# Turning a rounded numerical certificate into a proof: the valence electrons of the Be⁻ ion

The Be⁻ ion. We keep 3 electrons in 4 localized ROHF/cc-pVTZ orbitals of the doublet, and freeze the other 2. Filled in the mean field: 1 = s(Be). Half filled: 2 = px(Be). Empty: 3 = py(Be), 4 = pz(Be). Only the repulsion integrals that round to at least 20 millihartree in size are kept, and the mean field of the others is included in h.

H = Σ h_pq E_pq + ½ Σ (pq|rs) (E_pq E_rs − δ_qr E_ps), where E_pq = a†_p↑ a_q↑ + a†_p↓ a_q↓. It is defined by these rounded integrals, in millihartree, with h_pq = h_qp and (pq|rs) = (qp|rs) = (rs|pq). Any others are zero.
h11 = −630, h22 = −440, h33 = −519, h44 = −519
(11|11) = 309, (11|22) = 261, (11|33) = 322, (11|44) = 322, (22|22) = 247, (22|33) = 260, (22|44) = 260, (33|33) = 364, (33|44) = 325, (44|44) = 364
(12|12) = 52, (13|13) = 69, (14|14) = 69

Proved bounds are rounded outwards, and the gaps between them come from the printed numbers. Means, estimates and other approximate numbers below are rounded one at a time, so a list of them can miss its exact total in the last digit, and one that shows as zero may just be small.

Let E be the lowest energy of 3 electrons with total spin 1/2. A numerical solver can find a sum of squares that nearly equals H − L, but its output is inexact, so it proves nothing as it stands. The aim is to repair it while giving up as little of L as possible. We keep very few digits here, so that the cost of each step shows.

## A trial state

H is small enough to diagonalize numerically, so we use the ground state and its energy to choose a short trial state, allowing up to nine configurations and 30 determinants in all. For an upper bound, mix these configurations, where |2↑00⟩ means a†_1↑ a†_1↓ a†_2↑ acting on the vacuum, and so on:
φ1 = |2↑00⟩
φ2 = |0↑20⟩ + |0↑02⟩
The determinant |2↑00⟩ has the energy −2·630 − 440 + 309 + 2·261 − 52 = −921. By the Slater–Condon rules, the lower triangle of ⟨φi|H + 921|φj⟩ is
φ1: 0
φ2: 138, 654
Take ψ = 10 φ1 − 2 φ2. Then ⟨ψ|H + 921|ψ⟩ = −2904 and ⟨ψ|ψ⟩ = 108, so E ≤ −921 − 2904/108 ≤ −947.8.

## The solver's answer

Let e_pqrs = E_pq E_rs − δ_qr E_ps, n_p = E_pp and T_pq = E_pq + E_qp, with numbers in place of subscripts, as in e1123, let N count the electrons, and let S² be the square of their total spin. P_pp = a_p↓ a_p↑ and P_pq = a_q↓ a_p↑ + a_p↓ a_q↑ remove singlet pairs. R_pq = (√2 a_q↑ a_p↑, a_q↓ a_p↑ + a_q↑ a_p↓, √2 a_q↓ a_p↓) removes a triplet pair. S_pq = ½ a_p† σ a_q, with σ the Pauli matrices, is a spin vector. Products of vectors are summed over their components. We give the solver a small penalty, refined over three runs, that favours using fewer operators. Here we let the solver use only one-electron operators and the P and R. The solver says that H − L ≈ Σ G_XY X†Y + Z, with L = −960.8, where
Z = (N − 3)(−320 + 179 n1 + 89 n2 + 171 n3 + 171 n4)
vanishes on the states in question. G should be positive semidefinite, which would make the first part a sum of squares. It has these blocks, shown by their lower triangles.

Block 1:
P11: 9
P22: 12, 70
P33: 16, 0, 36
P44: 16, 0, 36, 36

Block 2:
E12: 49
E21: 17, 6

Block 3:
E13: 93
E31: 21, 5

Block 4:
E14: 93
E41: 21, 5

Block 5:
E34: 8
E43: −8, 8

Block 6:
S11: 38
S33: 19, 10
S44: 19, 10, 10

Block 7:
S12: 11
S21: −4, 1

Block 8:
S13: 35
S31: −8, 2

Block 9:
S14: 35
S41: −8, 2

Block 10:
S34: 13
S43: 13, 13

## What is wrong with it

First, the identity isn't exact. To find the error ε = H − L − Z − Σ G X†Y, put everything in normal order, using
P_pr†P_qs = e_pqrs + e_psrq, halved for each P with two equal indices
E_qp†E_rs = e_pqrs + δ_qr E_ps
S_qp†S_rs = ¾ δ_qr E_ps − ¼ e_pqrs − ½ e_psrq
An operator and its adjoint have the same mean in a real state, so we count them together. For example, here are a few coefficients in H, less those in Z and in each block that has them:
e1111: 154.5 − 179 − 4.5 + 28.5 = −0.5
e1313: 69 − 16 − 42 − 12 = −1
e1441: 69 − 98 + 19 + 9.25 = −0.75
e3333: 182 − 171 − 18 + 7.5 = 0.5
e3344: 325 − 342 + 5 + 13 = 1
Altogether,
ε = 0.8 − 0.25 E11 + 0.75 E22 − 1.5 E33 − 1.5 E44 − 0.5 e1111 − e1122 − e1313 − 0.75 e1331 − e1414 − 0.75 e1441 − 0.5 e2222 + 0.5 e3333 + e3344 − 0.5 e3434 + 0.5 e3443 + 0.5 e4444

Second, an optimal G has eigenvalues at zero, and rounding pushes some of them below it. The blocks' lowest eigenvalues, rounded down and checked exactly, are −0.15, 0.09, 0.24, 0.24, 0, 0, −0.41, 0.16, 0.16 and 0.

## The crudest repair

The mean of each E is at most 2 in size, and that of each e at most 4. Adding up the sizes of the coefficients gives ε ≥ 0.8 − 2·4 − 4·8.5 = −41.2. A block whose lowest eigenvalue is −η is at least −η Σ X†X, and each X†X is at most its largest eigenvalue:
block 1: Σ X†X ≤ 1 + 1 + 1 + 1 = 4
block 7: Σ X†X ≤ 1.5 + 1.5 = 3
So E ≥ −960.8 − 41.2 − 4·0.15 − 3·0.41 = −1003.83.

## Using the number of pairs

That allows every term of ε to be as bad as the limits of 2 and 4 permit, all at once, although its mean in ψ is only about −1.1. A better way is to treat ε like a Hamiltonian. For a fixed number of particles it is a constant plus a sum over pairs, with its one-particle part shared among each particle's partners. So it is at least that constant, plus the number of singlet pairs times the lowest singlet eigenvalue of that two-particle matrix, and the same for triplets. Here the electrons form 1.5 singlet and 1.5 triplet pairs, and the 5 holes 4 and 6. With the eigenvalues rounded down,
by electrons, ε ≥ 0.8 − 1.5·2.55 − 1.5·1 = −4.525
by holes, ε ≥ −2.2 − 4·1.67 − 6·0.38 = −11.16

The same method applies to the sum of the terms −η Σ X†X, whose mean in ψ is about −0.5. By electrons, it is at least −1.5·0.46 − 1.5·0.16 = −0.93. By holes, it is at least −0.6 − 4·0.23 − 6·0.01 = −1.58. So E ≥ −960.8 − 4.525 − 0.93 = −966.255.

## Letting the pair blocks absorb the errors

An error only matters in the directions where G is nearly zero. Elsewhere G can absorb it for nothing. The blocks of P and R are themselves a two-particle matrix for electrons, and those of their adjoints are one for holes. So add ε, and the terms −η Σ X†X of all the other blocks, to one of these before taking its lowest eigenvalues.
With block 1, by electrons, the sum is at least 0.8 − 1.5·1.78 − 1.5·1 = −3.37.
So E ≥ −960.8 − 3.37 = −964.17.

## Raising only the cheap diagonal entries

Adding η to every diagonal entry of a block costs η times the mean of Σ X†X. It may be cheaper to raise only the entries that its negative directions need, and among those to prefer an X†X with a small mean in ψ.
In block 7 the means are about 0.06 and 0.69. Adding 0.5 for S21 makes it positive.
With these in place of the terms in η, the sum by electrons is at least 0.8 − 1.5·1.82 − 1.5·1 = −3.43. So E ≥ −960.8 − 3.43 = −964.23.

## Writing out the squares instead

Another way to make a block positive is to write it as explicit squares. Complete the square on its largest diagonal entry, round the coefficients, and repeat until only rounding errors are left. Squares are positive however they are rounded, and what is left of the block joins ε.
block 7: 11|S12 − 0.36 S21|²
With no terms in η, the sum by electrons is then at least 0.8 − 1.5·1.79 − 1.5·1 = −3.385. So E ≥ −960.8 − 3.385 = −964.185.

## What each repair costs

| repair | loss from L, in millihartree |
| --- | --- |
| adding up the sizes | 43.0 |
| counting pairs | 5.46 |
| absorbing the errors | 3.37 |
| raising only the cheap entries | 3.43 |
| writing out the squares | 3.38 |

## Result

So, rounding outwards, −964.2 ≤ E ≤ −947.8 is proved for this Hamiltonian. The window is 16.4 millihartree wide. Diagonalizing in floating point gives E ≈ −947.9, which isn't part of the proof.

# The same method for the out-of-plane π electrons of the ketenyl radical with its C2–C1–H angle at 125°

The ketenyl radical (C₂HO, SMILES [CH]=C=O, with its heavy atoms numbered from the left), with its C2–C1–H angle set to 125°. Bond lengths in Å: C1–C2 1.25; C2–O 1.18. We keep 3 electrons in 3 localized ROHF/cc-pVDZ orbitals of the doublet, and freeze the other 18. Filled in the mean field: 1 = π(C2–O). Half filled: 2 = p(C1) + p(C2) − p(O). Empty: 3 = π*(C1–C2–O).

H = Σ h_pq E_pq + ½ Σ (pq|rs) (E_pq E_rs − δ_qr E_ps), where E_pq = a†_p↑ a_q↑ + a†_p↓ a_q↓. It is defined by these rounded integrals, in units of 10 millihartree, with h_pq = h_qp and (pq|rs) = (qp|rs) = (rs|pq). Any others are zero.
h11 = −153, h22 = −106, h33 = −84, h12 = 6, h13 = −1, h23 = 18
(11|11) = 59, (11|22) = 35, (11|33) = 44, (22|22) = 45, (22|33) = 43, (33|33) = 50
(12|12) = 8, (13|13) = 9, (23|23) = 11
(11|12) = −10, (11|13) = 5, (11|23) = −12, (22|12) = 4, (22|13) = −1, (22|23) = 4, (33|12) = 2, (33|13) = −4, (33|23) = −3
(12|13) = −7, (12|23) = 5

Let E be the lowest energy of 3 electrons with total spin 1/2.

## A trial state

H is small enough to diagonalize numerically, so we use the ground state and its energy to choose a short trial state, allowing up to nine configurations and 30 determinants in all. For an upper bound, mix these configurations, where |2↑0⟩ means a†_1↑ a†_1↓ a†_2↑ acting on the vacuum, and so on:
φ1 = |2↑0⟩
φ2 = |0↑2⟩
φ3 = |02↑⟩
φ4 = |↑↑↓⟩ − |↑↓↑⟩
φ5 = |↑20⟩
φ6 = |20↑⟩
The determinant |2↑0⟩ has the energy −2·153 − 106 + 59 + 2·35 − 8 = −291. By the Slater–Condon rules, the lower triangle of ⟨φi|H + 291|φj⟩ is
φ1: 0
φ2: 9, 142
φ3: 7, −19, 115
φ4: −8, 16, −12, 145
φ5: 0, 0, −8, 27, 33
φ6: 1, 7, 8, 2, −5, 39
Take ψ = 100 φ1 − 8 φ2 − 7 φ3 + 7 φ4 − 7 φ5 − φ6. Then ⟨ψ|H + 291|ψ⟩ = −18164 and ⟨ψ|ψ⟩ = 10261, so E ≤ −291 − 18164/10261 ≤ −292.77.

## The solver's answer

Here we let the solver use only one-electron operators and the adjoints of the P and R. The solver says that H − L ≈ Σ G_XY X†Y + Z, with L = −293.59, where
Z = (N − 3)(−55.3 + 5.4 n1 + 25 n2 + 30.5 n3 + 5.6 T12 − 3.8 T13 − 1.1 T23) + 8(S² − 0.75)
vanishes on the states in question. G should be positive semidefinite, which would make the first part a sum of squares. It has these blocks, shown by their lower triangles.

Block 1:
P11†: 69.4
P22†: 5.8, 4.3
P33†: 6.4, 0.8, 0.7
P12†: −16.9, −4, −1.1, 11
P13†: 10.8, −1.2, −0.2, −10.1, 18.2
P23†: −5.8, −0.9, −0.6, 1.4, −0.2, 0.5

Block 2:
n1: 0.3
E12: −1.1, 4.9
E13: −0.3, −0.4, 2.2
E21: −0.2, 0.8, −0.1, 0.1
n2: −0.7, 2.2, 0.8, 0.4, 1.4
E23: −2.6, 9.8, 1.5, 1.7, 5.3, 21.9
E31: 0, −0.1, 0.2, 0, 0.1, 0, 0
E32: −0.4, 1.5, 0.2, 0.3, 0.8, 3.3, 0, 0.5
n3: 0.2, −0.6, −0.5, −0.1, −0.5, −1.7, 0, −0.3, 0.2

Block 3:
S11: 6.6
S12: −4, 2.5
S13: 2.7, −0.9, 12.8
S21: 0.6, −0.3, 1.1, 0.1
S22: −0.6, 0.3, −0.6, −0.1, 0.1
S23: −7.7, 5.2, 5.6, 0, 0.3, 15.7
S31: −0.5, 0.2, −1.4, −0.1, 0.1, −0.3, 0.2
S32: 1.1, −0.8, −1, 0, 0, −2.4, 0.1, 0.4
S33: 0.3, −0.2, −0.7, 0, 0, −0.9, 0.1, 0.1, 0.1

## What is wrong with it

First, the identity isn't exact. To find the error ε = H − L − Z − Σ G X†Y, put everything in normal order, using
P_pr†P_qs = e_pqrs + e_psrq, halved for each P with two equal indices
E_qp†E_rs = e_pqrs + δ_qr E_ps
S_qp†S_rs = ¾ δ_qr E_ps − ¼ e_pqrs − ½ e_psrq
The adjoints of P and R give the same two-electron terms, along with one-electron terms and constants from their commutators. For example, here are a few coefficients in H, less those in Z and in each block that has them:
e1222: 8 − 11.2 + 8 − 5.2 + 0.3 = −0.1
e1331: 9 + 8 − 18.2 − 2.2 + 3.55 = 0.15
e1333: −8 + 7.6 + 0.4 + 1 − 0.9 = 0.1
e2332: 11 + 8 − 0.5 − 22.4 + 4.025 = 0.125
e2333: −6 + 2.2 + 1.2 + 4 − 1.2 = 0.2
Altogether,
ε = −0.11 + 0.125 E11 − 0.4 E12 − 0.2 E13 + 0.05 E22 − 0.05 E23 − 0.05 E33 + 0.05 e1111 + 0.1 e1112 − 0.1 e1113 + 0.1 e1123 + 0.15 e1133 + 0.15 e1212 − 0.05 e1213 + 0.05 e1221 − 0.1 e1222 − 0.1 e1223 − 0.1 e1231 + 0.2 e1233 + 0.1 e1313 − 0.05 e1322 − 0.15 e1323 + 0.15 e1331 + 0.05 e1332 + 0.1 e1333 + 0.025 e2222 + 0.25 e2223 + 0.05 e2233 + 0.125 e2332 + 0.2 e2333 + 0.025 e3333

Second, an optimal G has eigenvalues at zero, and rounding pushes some of them below it. The blocks' lowest eigenvalues, rounded down and checked exactly, are −0.047, −0.123 and −0.066.

## The crudest repair

Adding up the sizes of the coefficients gives ε ≥ −0.11 − 2·0.875 − 4·2.525 = −11.96. A block whose lowest eigenvalue is −η is at least −η Σ X†X, and each X†X is at most its largest eigenvalue:
block 1: Σ X†X ≤ 1 + 1 + 1 + 2 + 2 + 2 = 9
block 2: Σ X†X ≤ 4 + 2 + 2 + 2 + 4 + 2 + 2 + 2 + 4 = 24
block 3: Σ X†X ≤ 0.75 + 1.5 + 1.5 + 1.5 + 0.75 + 1.5 + 1.5 + 1.5 + 0.75 = 11.25
So E ≥ −293.59 − 11.96 − 9·0.047 − 24·0.123 − 11.25·0.066 = −309.6675.

## Using the number of pairs

That allows every term of ε to be as bad as the limits of 2 and 4 permit, all at once, although its mean in ψ is only about 0.21. A better way is to treat ε like a Hamiltonian. Here the electrons form 1.5 singlet and 1.5 triplet pairs, and the 3 holes 1.5 and 1.5. With the eigenvalues rounded down,
by electrons, ε ≥ −0.11 − 1.5·0.202 − 1.5·0.1 = −0.563
by holes, ε ≥ 0.49 − 1.5·0.401 − 1.5·0.302 = −0.5645

The same method applies to the sum of the terms −η Σ X†X, whose mean in ψ is about −1.45. By electrons, it is at least −0.423 − 1.5·0.618 − 1.5·0.098 = −1.497. By holes, it is at least −1.476 − 1.5·0.267 + 1.5·0.253 = −1.497. So E ≥ −293.59 − 0.563 − 1.497 = −295.65.

## Letting the pair blocks absorb the errors

The blocks of P and R are themselves a two-particle matrix for electrons, and those of their adjoints are one for holes. So add ε, and the terms −η Σ X†X of all the other blocks, to one of these before taking its lowest eigenvalues.
With block 1, by holes, the sum is at least −0.986 − 1.5·0.317 − 1.5·0.048 = −1.5335.
So E ≥ −293.59 − 1.5335 = −295.1235.

## Raising only the cheap diagonal entries

In block 2 the means are about 3.91, 0.03, 0.02, 0.98, 1.03, 0.03, 1.96, 1.01 and 0.04. Adding 0.06 for n1, 0.34 for E12, 0.11 for E21, 0.19 for n2, 0.08 for E31, 0.08 for E32 and 0.33 for n3 makes it positive.
In block 3 the means are about 0.01, 0.02, 0.02, 0.73, 0.74, 0.00, 1.47, 0.74 and 0.01. Adding 0.09 for S11, 0.02 for S12, 0.07 for S21, 0.05 for S22, 0.01 for S31, 0.04 for S32 and 0.18 for S33 makes it positive.
With these in place of the terms in η, the sum by holes is at least −1.83 − 1.5·0.169 + 1.5·0.033 = −2.034. So E ≥ −293.59 − 2.034 = −295.624.

## Writing out the squares instead

block 2: 21.9|E23 − 0.12 n1 + 0.45 E12 + 0.07 E13 + 0.08 E21 + 0.24 n2 + 0.15 E32 − 0.08 n3|² + 2.09|E13 − 0.06 n1 − 0.52 E12 − 0.11 E21 + 0.21 n2 + 0.1 E31 − 0.01 E32 − 0.18 n3|²
block 3: 15.7|S23 − 0.49 S11 + 0.33 S12 + 0.36 S13 + 0.02 S22 − 0.02 S31 − 0.15 S32 − 0.06 S33|² + 10.8|S13 + 0.51 S11 − 0.26 S12 + 0.1 S21 − 0.07 S22 − 0.12 S31 − 0.01 S32 − 0.03 S33|²
With no terms in η, the sum by holes is then at least −0.057684 − 1.5·0.182 − 1.5·0.131 = −0.527184. So E ≥ −293.59 − 0.527184 = −294.117184.

## What each repair costs

| repair | loss from L, in millihartree |
| --- | --- |
| adding up the sizes | 161 |
| counting pairs | 20.6 |
| absorbing the errors | 15.3 |
| raising only the cheap entries | 20.3 |
| writing out the squares | 5.27 |

## Result

So, rounding outwards, −294.12 ≤ E ≤ −292.77 is proved for this Hamiltonian. The window is 1.35 wide (about 14 millihartree). Diagonalizing in floating point gives E ≈ −292.81, which isn't part of the proof.

# The same method for 3 electrons in 3 orbitals of the radical cation of pyrazole with its C5–H9 bond stretched to 1.60 Å

C₃H₄N₂⁺, the radical cation of pyrazole (SMILES c1cn[nH]c1, with its heavy atoms numbered from the left), with its C5–H9 bond stretched from 1.08 to 1.60 Å. Bond lengths in Å: C1–C5 1.42. We keep 3 electrons in 3 localized ROHF/6-31G* orbitals of the doublet, and freeze the other 32. Filled in the mean field: 1 = σ(C5–H9). Half filled: 2 = p(C1) − p(N3) + p(C5). Empty: 3 = σ*(C5–H9).

H = Σ h_pq E_pq + ½ Σ (pq|rs) (E_pq E_rs − δ_qr E_ps), where E_pq = a†_p↑ a_q↑ + a†_p↓ a_q↓. It is defined by these rounded integrals, in units of 5 millihartree, with h_pq = h_qp and (pq|rs) = (qp|rs) = (rs|pq). Any others are zero.
h11 = −332, h22 = −239, h33 = −238, h13 = −21
(11|11) = 115, (11|22) = 55, (11|33) = 109, (22|22) = 84, (22|33) = 51, (33|33) = 117
(12|12) = 1, (13|13) = 32, (23|23) = 1
(11|13) = 9, (22|13) = 13, (33|13) = −6
(12|23) = 1

Let E be the lowest energy of 3 electrons with total spin 1/2.

## A trial state

H is small enough to diagonalize numerically, so we use the ground state and its energy to choose a short trial state, allowing up to nine configurations and 30 determinants in all. For an upper bound, mix these configurations, where |2↑0⟩ means a†_1↑ a†_1↓ a†_2↑ acting on the vacuum, and so on:
φ1 = |2↑0⟩
φ2 = |0↑2⟩
φ3 = 2|↑↑↓⟩ − |↑↓↑⟩ − |↓↑↑⟩
The determinant |2↑0⟩ has the energy −2·332 − 239 + 115 + 2·55 − 1 = −679. By the Slater–Condon rules, the lower triangle of ⟨φi|H + 679|φj⟩ is
φ1: 0
φ2: 32, 182
φ3: −3, 45, 603
Take ψ = 50 φ1 − 9 φ2 + φ3. Then ⟨ψ|H + 679|ψ⟩ = −14565 and ⟨ψ|ψ⟩ = 2587, so E ≤ −679 − 14565/2587 ≤ −684.63.

## The solver's answer

The solver says that H − L ≈ Σ G_XY X†Y + Z, with L = −684.64, where
Z = (N − 3)(−212.7 + 51.4 n1 + 22 n2 + 47.5 n3 + 9 T13) − (S² − 0.75)
vanishes on the states in question. G should be positive semidefinite, which would make the first part a sum of squares. It has these blocks, shown by their lower triangles.

Block 1:
P11: 0.2
P22: 0.1, 0.1
P33: 1.3, 0.9, 11
P13: −0.3, −0.2, −12.8, 38

Block 2:
P11†: 1.2
P22†: 0.9, 0.6
P33†: 0.1, 0.1, 0.1
P13†: 1.7, 1.2, −0.8, 21.9

Block 3:
n1: 4.7
E13: −1.5, 0.9
n2: −9.4, 3, 19
E31: −0.3, 0.2, 0.5, 0
n3: 4.7, −1.5, −9.5, −0.3, 4.7

Block 4:
S11: 0
S13: −0.7, 115.7
S22: 0, −2.4, 0.1
S31: 0.1, −20.2, 0.4, 3.5
S33: 0, −0.7, 0, 0.1, 0

## What is wrong with it

First, the identity isn't exact.
For example, here are a few coefficients in H, less those in Z and in each block that has them:
e1111: 57.5 − 52.15 − 0.1 − 0.6 − 4.7 = −0.05
e1113: 18 − 18 + 0.6 − 3.4 + 3.6 − 0.9 = −0.1
e1133: 109 − 99.4 − 38 − 21.9 − 9.4 + 59.6 = −0.1
e1333: −12 − 18 + 25.6 + 1.6 + 3.6 − 0.9 = −0.1
e2222: 42 − 22.75 − 0.05 − 0.3 − 19 + 0.075 = −0.025
Altogether,
ε = 0.09 + 0.025 E11 + 0.3 E13 − 0.025 E22 + 0.075 E33 − 0.05 e1111 − 0.1 e1113 − 0.1 e1122 − 0.1 e1133 − 0.1 e1313 − 0.1 e1333 − 0.025 e2222

Second, an optimal G has eigenvalues at zero, and rounding pushes some of them below it. The blocks' lowest eigenvalues, rounded down and checked exactly, are −0.06, −0.054, −0.089 and −0.057.

## The crudest repair

Adding up the sizes of the coefficients gives ε ≥ 0.09 − 2·0.425 − 4·0.575 = −3.06. A block whose lowest eigenvalue is −η is at least −η Σ X†X, and each X†X is at most its largest eigenvalue:
block 1: Σ X†X ≤ 1 + 1 + 1 + 2 = 5
block 2: Σ X†X ≤ 1 + 1 + 1 + 2 = 5
block 3: Σ X†X ≤ 4 + 2 + 4 + 2 + 4 = 16
block 4: Σ X†X ≤ 0.75 + 1.5 + 0.75 + 1.5 + 0.75 = 5.25
So E ≥ −684.64 − 3.06 − 5·0.06 − 5·0.054 − 16·0.089 − 5.25·0.057 = −689.99325.

## Using the number of pairs

That allows every term of ε to be as bad as the limits of 2 and 4 permit, all at once, although its mean in ψ is only about −0.15. A better way is to treat ε like a Hamiltonian. Here the electrons form 1.5 singlet and 1.5 triplet pairs, and the 3 holes 1.5 and 1.5. With the eigenvalues rounded down,
by electrons, ε ≥ 0.09 − 1.5·0.149 − 1.5·0.136 = −0.3375
by holes, ε ≥ −0.71 − 1.5·0.005 + 1.5·0.192 = −0.4295

The same method applies to the sum of the terms −η Σ X†X, whose mean in ψ is about −0.87. By electrons, it is at least −0.27 − 1.5·0.476 − 1.5·0.117 = −1.1595. By holes, it is at least −1.368 − 1.5·0.108 + 1.5·0.248 = −1.158. So E ≥ −684.64 − 0.3375 − 1.158 = −686.1355.

## Letting the pair blocks absorb the errors

The blocks of P and R are themselves a two-particle matrix for electrons, and those of their adjoints are one for holes. So add ε, and the terms −η Σ X†X of all the other blocks, to one of these before taking its lowest eigenvalues.
With block 1, by electrons, the sum is at least −0.18 − 1.5·0.376 − 1.5·0.252 = −1.122.
With block 2, by holes, the sum is at least −2.078 + 1.5·0.189 + 1.5·0.44 = −1.1345.
So E ≥ −684.64 − 1.122 = −685.762.
We try the remaining repairs only by electrons.

## Raising only the cheap diagonal entries

In block 2 the means are about 0.03, 0.00, 0.97 and 0.00. Adding 0.09 for P22† makes it positive.
In block 3 the means are about 3.87, 0.07, 1.00, 1.94 and 0.13. Adding 0.12 for E31 and 0.19 for n3 makes it positive.
In block 4 the means are about 0.00, 0.05, 0.75, 1.45 and 0.00. Adding 0.11 for S11, 0.06 for S31 and 0.11 for S33 makes it positive.
With these in place of the terms in η, the sum by electrons is at least −1.5·0.217 − 1.5·0.217 = −0.651. So E ≥ −684.64 − 0.651 = −685.291.

## Writing out the squares instead

block 2: 21.9|P13† + 0.08 P11† + 0.05 P22† − 0.04 P33†|² + 1.06|P11† + 0.77 P22† + 0.16 P33†|²
block 3: 19|n2 − 0.49 n1 + 0.16 E13 + 0.03 E31 − 0.5 n3|² + 0.41|E13 − 0.03 n1 + 0.26 E31 + 0.05 n3|²
block 4: 116|S13 − 0.01 S11 − 0.02 S22 − 0.17 S31 − 0.01 S33|²
With no terms in η, the sum by electrons is then at least 0.04444 − 1.5·0.2 − 1.5·0.175 = −0.51806. So E ≥ −684.64 − 0.51806 = −685.15806.

## What each repair costs

| repair | loss from L, in millihartree |
| --- | --- |
| adding up the sizes | 26.8 |
| counting pairs | 7.48 |
| absorbing the errors | 5.61 |
| raising only the cheap entries | 3.25 |
| writing out the squares | 2.59 |

## Result

So, rounding outwards, −685.16 ≤ E ≤ −684.63 is proved for this Hamiltonian. The window is 0.53 wide (about 2.6 millihartree). Diagonalizing in floating point gives E ≈ −684.64, which isn't part of the proof.